Casimir inequalities for a spin-½ Heisenberg strip with two sites, one triangle and one square per cell

Each cell n ∈ ℤ has spins aₙ and bₙ of length ½ (ħ = 1), and

H = Σₙ [aₙ·bₙ + 4 (aₙ·aₙ₊₁ + aₙ·aₙ₊₂ + bₙ·bₙ₊₂)].

Bound the ground-state energy per cell, e, in exact rationals by adding angular momenta.

Bounds and percentage ranges are rounded outwards (lower ends down, upper ends up), but a fraction's decimal after ≈ is rounded to the nearest. The gap and percentages come from the printed bounds.

Averaged over n, let x = ⟨aₙ·bₙ⟩, y = ⟨aₙ·aₙ₊₁⟩, z = ⟨aₙ·aₙ₊₂⟩ and u = ⟨bₙ·bₙ₊₂⟩, so that e = x + 4y + 4z + 4u. A block here is two groups of spins, with one coupling inside each and one between them. The pairs in a group of total length A add up to [A(A + 1) − Σs(s + 1)]/2, and groups of lengths A ≥ B have a scalar product in [−B(A + 1), AB]. A block's lowest level is a linear inequality on the means, and a linear program combines these.

Single bonds give x ≥ −3/4, y ≥ −3/4, z ≥ −3/4 and u ≥ −3/4, so e ≥ −3/4 − 3 − 3 − 3 = −39/4 = −9.75.

Blocks of three spins:
- b₃·(b₁ + a₃) ≥ −½×(1 + 1), so x + u ≥ −1 (the last optimum had −3/2).
- (a₁ + a₂ + a₃)² ≥ 3/4 (spin ½ or more) puts its three pairs' sum at or above (3/4 − 3×3/4)/2, so 2y + z ≥ −3/4 (was −9/4).
- a₃·(a₁ + a₅) ≥ −½×(1 + 1), so z ≥ −1/2 (was −3/4).
- b₃·(b₁ + b₅) ≥ −½×(1 + 1), so u ≥ −1/2 (was −3/4).
Then e = (x + u) + 2(2y + z) + 2z + 3u ≥ −1 − 3/2 − 1 − 3/2 = −5. An optimal point is x = −1/2, y = −1/8, z = −1/2, u = −1/2.

Blocks of four spins:
- b₃·(b₁ + a₃ + b₅) ≥ −½×(3/2 + 1), so x + 2u ≥ −5/4 (was −3/2).
Then e = (x + 2u) + 2(2y + z) + 2z + 2u ≥ −5/4 − 3/2 − 1 − 1 = −19/4 = −4.75. An optimal point is x = −1/4, y = −1/8, z = −1/2, u = −1/2. Such blocks of five or six gain nothing in x, y, z and u alone.

Bring in the uncoupled p = ⟨aₙ·aₙ₊₃⟩ and q = ⟨aₙ·aₙ₊₄⟩, which must cancel in the end:
- With a₁ + a₂ + a₄ + a₅ of length 0, 1 or 2, 4 a₃·(a₁ + a₂ + a₄ + a₅) + a₁·a₂ + a₁·a₄ + a₁·a₅ + a₂·a₄ + a₂·a₅ + a₄·a₅ is at least 0 − 3/2 = −3/2, −4 − 1/2 = −9/2 or −6 + 3/2 = −9/2, so 10y + 9z + 2p + q ≥ −9/2.
- With a₁ + a₂ of length 0 or 1, −2 a₅·(a₁ + a₂) + a₁·a₂ is at least 0 − 3/4 = −3/4 or −1 + 1/4 = −3/4, so y − 2p − 2q ≥ −3/4.
- (a₁ + a₃ + a₅)² ≥ 3/4 (spin ½ or more) puts its three pairs' sum at or above (3/4 − 3×3/4)/2, so 2z + q ≥ −3/4.
Then e = (x + 2u) + (4/11)(10y + 9z + 2p + q) + (4/11)(y − 2p − 2q) + (4/11)(2z + q) + 2u ≥ −5/4 − 18/11 − 3/11 − 3/11 − 1 = −195/44 ≈ −4.4318. An optimal point is x = −1/4, y = −1/22, z = −1/2, u = −1/2, p = 9/88, q = 1/4.

All two-group blocks of up to six among nine consecutive spins (ordered a₁, b₁, a₂, …), with 13 unknowns, give e ≥ −4.4197 from 10 inequalities, a separate certificate that is not printed. The uncoupled p and q were picked with hindsight, by trying subsets of the means in this program's certificate.

From above, take products of blocks in which two groups at full length are coupled to their least total spin. The projection theorem gives the moments, and a bond between blocks has their product. Periods of 1, 2, 3 and 4 cells were searched.
- Single spins, repeated every four cells: point a₁, a₂, b₃, b₄ up and b₁, b₂, a₃, a₄ down. Then x = −1/4, y = (2×1/4 − 2×1/4)/4 = 0, z = −1/4 and u = −1/4, so e ≤ −9/4 = −2.25.
- Pairs, repeated every four cells: couple a₁ with a₂ to a singlet, so that ⟨a₁·a₂⟩ = −3/4; likewise b₁ with b₃; likewise b₂ with b₄; likewise a₃ with a₄. Then x = 0, y = (−2×3/4 + 2×0)/4 = −3/8, z = 0 and u = (−2×3/4 + 2×0)/4 = −3/8, so e ≤ −3.
- Up to four spins, repeated every four cells: couple a₁ + a₄ (spin 1) with a₂ + a₃ (spin 1) to a singlet, so that, for example, ⟨a₁·a₂⟩ = −1/2; couple b₁ with b₃ to a singlet, so that ⟨b₁·b₃⟩ = −3/4; likewise b₂ with b₄. Then x = 0, y = (−2×1/2 + 1/4 + 0)/4 = −3/16, z = (−2×1/2 + 2×0)/4 = −1/4 and u = (−2×3/4 + 2×0)/4 = −3/8, so e ≤ −13/4 = −3.25.

Numerically, weighted clusters of 13 spins certify e ≥ −4.157 (1 s for the best cluster tried), and a matrix-product state of bond dimension 32 certifies e ≤ −3.732 (2 s). The gap between the rational bounds −4.4197 (from all two-group blocks) and −13/4 is 1.17, about 31% of |e| ≈ 3.732. By the numerical bounds, the rational lower bound's own error is 22 to 59% of that gap.

The matrix-product state has x = −0.1421, y = −0.1106, z = −0.3595, u = −0.4273, p = 0.0788 and q = 0.1211 (uncertified). Its excess over −195/44, which includes its own error, is the sum of each inequality's slack times its multiplier:

inequality | slack | multiplier | product
x + 2u ≥ −5/4 | 0.2533 | 1 | 0.2533
10y + 9z + 2p + q ≥ −9/2 | 0.4372 | 4/11 | 0.1590
y − 2p − 2q ≥ −3/4 | 0.2396 | 4/11 | 0.0871
2z + q ≥ −3/4 | 0.1521 | 4/11 | 0.0553
u ≥ −1/2 | 0.0727 | 2 | 0.1454

These products, from the rounded means, add up to 0.7001.

With coupling J on the y, z and u bonds, e = x + Jy + Jz + Ju. Keep to coupled pairs. Other blocks then matter too:
- a₁·(b₁ + a₃) ≥ −½×(1 + 1), so x + z ≥ −1.
- a₃·(a₁ + b₃ + a₅) ≥ −½×(3/2 + 1), so x + 2z ≥ −5/4.

J | optimal x, y, z, u | e ≥
0 to 4/3 | −3/4, −1/4, −1/4, −1/4 | −3/4 − (3/4)J
4/3 to 8 | −1/4, −1/8, −1/2, −1/2 | −1/4 − (9/8)J